Bosons with three-body repulsion on the face-centred cubic lattice at filling 2

Each site of the infinite face-centred cubic lattice holds any number of bosons, n = b†b. A site has 12 neighbours.
H = −Σ_⟨ij⟩ K_ij + Σ u_i, with K_ij = b_i†b_j + h.c. and u = 4n(n − 1) + (40/3)n(n − 1)(n − 2).
Bound e, the lowest energy per site at mean density ⟨n⟩ = 2.

Bounds and percentage ranges are rounded outwards (lower ends down, upper ends up), and the tail's coefficients down. Gaps and other percentages come from the printed numbers.

Anderson's bound writes H as a sum of overlapping cluster Hamiltonians h, each at least its lowest level. A chemical potential handles the density: replacing u by v = u − 19n shifts e by −38. Each h conserves N = Σ n, so small N can be diagonalized (levels at or near the minimum are rounded down, to certified floors). For the tail of large N, h is bounded by a sum of one-site floors, since ±K_ij ≤ n_i + n_j.
A bond has h = −K₁₂ + (1/12)(v₁ + v₂). On |2, 2⟩, |3, 1⟩, |4, 0⟩ (symmetrized) it is [−5, −2√3, 0; −2√3, 7/3, −2; 0, −2, 73/3]. For N = 0…4 the lowest levels are 0, −2.583, −4.861, −6.375, −6.3956. For whole n the floor is (10/9)n³ − 3n² − (25/36)n ≥ 5n − 14.5 on each end, so h ≥ 5N − 29, which is at least −4 from N = 5 on. So e ≥ 38 + 6 × (−6.3956) ≥ −0.374.

For the star of bonds around a site, let h be 0.48u − 22.5n at the centre, plus the mean of 0.52u − 18.01n − 6K over its 12 neighbours. For N = 0…28 the lowest levels are 0, −22.642, −41.506, −43.673, −45.784, −47.841, −49.844, −51.797, −53.699, −55.551, −57.352, −59.101, −60.797, −62.437, −64.019, −65.539, −66.992, −68.372, −69.672, −70.885, −72.001, −73.008, −73.891, −74.63, −75.194, −75.5314, −75.529, −74.536, −73.089, and none is below −71.315 from there to N = 35. For whole n the floor is 6.4n³ − 17.28n² − 17.62n ≥ 2.2n − 57.56 on the centre and (26/45)n³ − 1.56n² − 1.0187n ≥ 2.2n − 8.0961 on each of 12 tips, so h ≥ 2.2N − 154.72, which is at least −75.52 from N = 36 on. The stars add up to H with u replaced by u − 40.51n, so e ≥ 81.02 − 75.5314 ≥ 5.488.

Trial states bound e from above. The best Gutzwiller product of one-site states that was found has probabilities P(0), P(1), … ≈ 0.001, 0.073, 0.852, 0.074, <0.001, … with |⟨b⟩| = 0.81. From its unrounded amplitudes, on-site energy 14.63 and hopping −7.778 give e ≤ 6.852. Products of clusters of 2 sites, holding 1/12 of the bonds, give 6.822. Those of 3 sites, holding 1/6 of the bonds, give 6.789. Those of 4 sites, holding 1/4 of the bonds, give 6.753.

In the table, a cluster's bonds first have equal weights within a class, each with its share of its ends. Then each u, n and bond gets its own weight. The chemical potential is optimized for every entry. Sectors up to the listed N are certified one by one, on symmetric states, which hold the lowest level by Perron–Frobenius. A 4-clique is four mutually bonded sites, and also counts as two triangles on one bond. An asterisk means that the tail's floor is reached, so a higher N could do better. Gaps from the reweighted bounds to 6.753 are relative to T = 7.74, the size of the hopping energy in the cluster product.
clusters | sites | N ≤ | states in the largest sector | e ≥ (equal) | e ≥ (reweighted) | gap | seconds
bonds | 2 | 24 | 13 | −0.374 | −0.374 | 92% | 0.05
triangles | 3 | 9 | 12 | 2.047 | 2.047 | 61% | 0.03
4-cliques | 4 | 12 | 34 | 3.183 | 3.183 | 46% | 0.04
two triangles on one bond | 4, 4, 4 | 12 | 140 | 3.086 | 3.181 | 46% | 1
stars | 13 | 35 | 62458 | 5.146* | 5.494* | 16% | 170

For the stars, leaving the weights of n or of u unoptimized gives 5.430 or 5.435. With all weights free, also making equivalent sites agree on every P(n) up to n = 5 gives 5.501. Thus 5.501 ≤ e ≤ 6.753, and the Gutzwiller bound is too high by 1.2% to 18% of T.

With the hopping scaled by s, using reweighted 4-cliques:
s | e ≥ | Gutzwiller e ≤ | its largest |⟨b⟩|
1/4 | 7.770 | 8.000 | 0
1/2 | 6.974 | 8.000 | 0
3/4 | 5.465 | 7.999 | 0.21
5/4 | 0.201 | 4.406 | 0.98
3/2 | −3.331 | 1.259 | 1.06
2 | −11.502 | −6.218 | 1.16
As e is concave in s, the true hopping energy at s = 1 is at least (−11.502 − 6.753)/1 = −18.255 and at most (6.753 − 7.77)/0.75 = −1.356.